Certified correlations of the spin-(3/2, ½) Heisenberg asymmetric sawtooth chain

Each cell n ∈ ℤ has spins aₙ and bₙ of lengths 3/2 and ½ (ħ = 1), and

H = Σₙ [aₙ·bₙ + 2 bₙ·aₙ₊₁ + 1.5 aₙ·aₙ₊₁].

Bound the mean of O = bₙ·aₙ₊₂, averaged over n, in every ground state, and then other correlations.

Bounds are rounded outwards (lower ones down, upper ones up). Widths come from the printed bounds.

The spectrum of O runs from −1.25 to 0.75. A matrix-product state of bond dimension χ = 48 has energy at most U = −5.4881 per cell. A ground state of H is a trial state for H + tΣₙO, so if that operator's energy is at least L(t), then t⟨O⟩ ≥ L(t) − U.

For t = 1, that operator is the sum of the translates of

K = 0.75 a₁·b₁ + 0.25 a₂·b₂ + 1.75 b₁·a₂ + 0.25 b₂·a₃ + 0.75 a₁·a₂ + 0.75 a₂·a₃ + b₁·a₃.

The lowest sectors of K begin at −5.059 for total spin ½, −5.2751 for 3/2 and −5.018 for 5/2. So ⟨O⟩ ≥ (−5.276 + 5.4881)/1 ≥ 0.212.

Averaged over translations, any state's density matrix on the consecutive sites a₁, b₁, a₂, b₂, a₃, b₃, a₄, b₄ (written a₁…b₄) has equal marginals on its first and last six spins. Minimizing the energy over all such matrices, at round values of t picked with hindsight from the optimization below, gives:

t | L(t) | ⟨O⟩
−20 | −20.416 | ≤ 0.747
−10 | −12.935 | ≤ 0.745
−5 | −9.219 | ≤ 0.747
0.5 | −5.367 | ≥ 0.242
1 | −5.133 | ≥ 0.355
2 | −5.773 | ≥ −0.143

With t optimized for each side, and shown rounded, the interval closes as follows. Each row rests on separate certificates, which are not printed. At infinite t, H drops out, which leaves a bound on O alone, such as an end of its spectrum. Widths are fractions of the operator's spectral range.

best cluster tried of each length, by L(0) | L(0) | best t (lower, upper) | ⟨O⟩ | width | time
a₁…a₃ | −5.725 | 0.935, −∞ | 0.267 to 0.75 | 24% | 0.2 s
a₁…b₃ | −5.705 | 0.989, −23.4 | 0.313 to 0.749 | 22% | 0.2 s
b₁…b₄ | −5.669 | 0.951, −13 | 0.356 to 0.749 | 20% | 0.4 s
a₁…b₄ | −5.669 | 0.952, −8.0 | 0.357 to 0.745 | 19% | 4 s

Without any U, a₁…b₄ allows −1.25 to 0.75; with U = −4.12499 (χ = 1), −0.754 to 0.75; with U = −5.162 (χ = 2), 0.052 to 0.75; with U = −5.412 (χ = 4), 0.280 to 0.75.

The same method bounds other means. The last two columns, from the density matrix that gives L(0) and from the trial state, are uncertified.

operator | spectral range | proved on a₁…b₄ | width | at L(0) | trial state
aₙ·bₙ | 2 | 0.349 to 0.743 | 20% | 0.634 | 0.585
bₙ·aₙ₊₁ | 2 | −1.25 to −0.952 | 15% | −1.204 | −1.188
aₙ·aₙ₊₁ | 6 | −2.839 to −2.271 | 9.5% | −2.596 | −2.464
bₙ·bₙ₊₁ | 1 | −0.366 to 0.020 | 39% | −0.191 | −0.177
aₙ·bₙ₊₁ | 2 | −0.912 to −0.197 | 36% | −0.595 | −0.418
bₙ·aₙ₊₂ | 2 | 0.357 to 0.745 | 19% | 0.635 | 0.624
aₙ·aₙ₊₂ | 6 | 1.279 to 2.234 | 16% | 1.972 | 1.542
bₙ·bₙ₊₂ | 1 | −0.042 to 0.245 | 29% | 0.163 | 0.133
aₙ·bₙ₊₂ | 2 | 0.045 to 0.744 | 35% | 0.635 | 0.331

These averages over n have consequences. The term aₙ·bₙ has a positive mean energy, at least 0.349. The spins bₙ and aₙ₊₁ are entangled for at least some n, as −0.952 < −0.75, the limit for separable states. The spins aₙ and aₙ₊₁ are entangled for at least some n, as −2.271 < −2.25. The signs of ⟨bₙ·bₙ₊₁⟩ and ⟨bₙ·bₙ₊₂⟩ stay open.